Self-gravitating matter in 2D: 29 fermions with 8, 7, 7 and 7 in four internal states

In the 2D continuum, with ħ = G = m = 1, 29 fermions with 8, 7, 7 and 7 in four internal states have H = Σ pᵢ²/2 − Σ 1/rᵢⱼ, with 406 pairs. Bound the lowest energy E at zero total momentum.

Final and intermediate bounds are rounded outwards (lower ones down, upper ones up). Gaps come from the printed bounds.

1. Pairs. Since Σ pᵢ² = Σ (pᵢ − pⱼ)²/29, H is 2/29 of a sum over pairs of −∇² − 29/(2r), whose lowest even and odd levels are −841/4 and −841/36. Ignoring the Pauli principle, E ≥ −28·(841/4) = −5887.
The swaps of internal states sum to at least the total content (column − row) of the Young diagram with rows 8, 7, 7, 7, which is 28 + 14 + 7 + 0 = 49. So on average at least 455/2 pairs are odd in space, and E ≥ −(2/29)((357/2)(841/4) + (455/2)(841/36)) = −26593/9 ≥ −2954.8.

2. Each particle as a nucleus. Following Lévy-Leblond, H = Σᵢ Σⱼ (pⱼ²/56 − 1/(2rᵢⱼ)) over j ≠ i. For each i the other 28 are independent fermions with levels −7/(2n²), where n = 1/2, 3/2, 5/2, … has 1, 3, 5, … orbitals.
For 29 choices of i they fill the shells as 4, 12, 12, and Σ 1/n² = 4/(1/4) + 12/(9/4) + 12/(25/4) = 1744/75.
So E ≥ −(7/2)·(29·(1744/75)) = −177016/75 ≥ −2360.3.

3. A determinant. Fill the unit oscillator's orbitals, labelled by right and left circular quanta: (0,0) (1,0) (0,1) (2,0) (1,1) (0,2) (2,1) (1,2) for one internal state; (0,0) (1,0) (0,1) (2,0) (1,1) (0,2) (2,1) for three internal states. The pair distribution follows from the form factors ⟨a|e^(ik·r)|b⟩, quoted without e^(−x/2), where x = k²/2. Each mode contributes the Laguerre polynomial Lₙ(y) on the diagonal, and the squared modulus (m!/n!)y^(n−m)[Lₘ^(n−m)(y)]² between m < n quanta, with y = x/2.
The diagonal form factors sum to 29 − 47x/2 + 41x²/8 − 5x³/16, whose square is 841 − 1363x + 1699x²/2 − 259x³ + 2621x⁴/64 − 205x⁵/64 + 25x⁶/256.
Exchange removes the sum of all squared moduli, 8 + 11x²/2 − 2x³ + 29x⁴/32 − 5x⁵/32 + x⁶/64 (one internal state) and 7 + 15x²/4 − x³/2 + 13x⁴/64 − x⁵/64 + x⁶/256 (each of three internal states).
Halving the rest, Σ⟨e^(ik·rᵢⱼ)⟩ = (406 − 1363x/2 + 3331x²/8 − 511x³/4 + 631x⁴/32 − 3x⁵/2 + 9x⁶/256)e^(−x). By Fourier transformation, xʲe^(−x) adds to ⟨rˢ⟩ the Gaussian's value times (−s/2)(1 − s/2)…(j − 1 − s/2).
In Σ⟨1/rᵢⱼ⟩ the powers of x count as 1, 1/2, 3/4, 15/8, … times √(π/2), which gives (406 − 1363/4 + 9993/32 − 7665/32 + 66255/512 − 2835/64 + 93555/16384)·√(π/2) ≥ 286.78.
No particle can lose a quantum, so the centre of mass is in its ground state, and the relative motion has the oscillator energy 47 + 28 = 75, half of it kinetic.
The best dilation gives E ≤ −286.78²/150 ≤ −548.2. Jensen's inequality with Σ⟨rᵢⱼ²⟩ = 2175 would have given only −406³/(2175·150) ≤ −205.1.

Result: −2360.3 ≤ E ≤ −548.2. Relative to the trial state's total binding, 548.2, the gaps are 974% (pairs), 439% (even and odd pairs) and 331% (Lévy-Leblond). As bosons in one Gaussian, the 29 would reach −(406·√(π/2))²/56 ≤ −4623.6, so the Pauli principle costs at least 2263.3.

Second case. With ħ = G = m = 1, 29 fermions with 5, 5, 5, 5, 5 and 4 in six internal states have H = Σ pᵢ²/2 − Σ 1/rᵢⱼ, with 406 pairs.

1. Pairs. Since Σ pᵢ² = Σ (pᵢ − pⱼ)²/29, H is 2/29 of a sum over pairs of −∇² − 29/(2r), whose lowest even and odd levels are −841/4 and −841/36. Ignoring the Pauli principle, E ≥ −28·(841/4) = −5887.
The swaps of internal states sum to at least the total content (column − row) of the Young diagram with rows 5, 5, 5, 5, 5, 4, which is 10 + 5 + 0 − 5 − 10 − 14 = −14. So on average at least 196 pairs are odd in space, and E ≥ −(2/29)(210·(841/4) + 196·(841/36)) = −30247/9 ≥ −3360.8.

2. Each particle as a nucleus. Following Lévy-Leblond, H = Σᵢ Σⱼ (pⱼ²/56 − 1/(2rᵢⱼ)) over j ≠ i. For each i the other 28 are independent fermions with levels −7/(2n²), where n = 1/2, 3/2, 5/2, … has 1, 3, 5, … orbitals.
For 25 choices of i they fill the shells as 6, 18, 4, and Σ 1/n² = 6/(1/4) + 18/(9/4) + 4/(25/4) = 32.64.
For four choices of i they fill the shells as 6, 17, 5, and Σ 1/n² = 6/(1/4) + 17/(9/4) + 5/(25/4) = 1456/45.
So E ≥ −(7/2)·(25·32.64 + 4·(1456/45)) = −148904/45 ≥ −3309.0.

3. A determinant. Fill the unit oscillator's orbitals, labelled by right and left circular quanta: (0,0) (1,0) (0,1) (2,0) (1,1) for five internal states; (0,0) (1,0) (0,1) (1,1) for one internal state. The squared form factors between different orbitals are x/2 for (0,0)(1,0), (0,0)(0,1); x²/8 for (0,0)(2,0); x²/4 for (0,0)(1,1), (1,0)(0,1); x − x²/2 + x³/16 for (1,0)(2,0); x/2 − x²/2 + x³/8 for (1,0)(1,1), (0,1)(1,1); x³/16 for (0,1)(2,0); x²/2 − x³/4 + x⁴/32 for (2,0)(1,1).
The diagonal form factors sum to 29 − 17x + 17x²/8, whose square is 841 − 986x + 1649x²/4 − 289x³/4 + 289x⁴/64.
Exchange removes the sum of all squared moduli, 5 + 5x²/2 − x³/2 + 9x⁴/64 (each of five internal states) and 4 + x² + x⁴/16 (one internal state).
Halving the rest, Σ⟨e^(ik·rᵢⱼ)⟩ = (406 − 493x + 1595x²/8 − 279x³/8 + 15x⁴/8)e^(−x).
In Σ⟨1/rᵢⱼ⟩ the powers of x count as 1, 1/2, 3/4, 15/8, … times √(π/2), which gives (406 − 493/2 + 4785/32 − 4185/64 + 1575/128)·√(π/2) ≥ 320.77.
No particle can lose a quantum, so the centre of mass is in its ground state, and the relative motion has the oscillator energy 34 + 28 = 62, half of it kinetic.
The best dilation gives E ≤ −320.77²/124 ≤ −829.7. Jensen's inequality with Σ⟨rᵢⱼ²⟩ = 1798 would have given only −406³/(1798·124) ≤ −300.1.

Result: −3309.0 ≤ E ≤ −829.7. Relative to the trial state's total binding, 829.7, the gaps are 610% (pairs), 305% (even and odd pairs) and 299% (Lévy-Leblond). As bosons in one Gaussian, the 29 would reach −(406·√(π/2))²/56 ≤ −4623.6, so the Pauli principle costs at least 1314.6.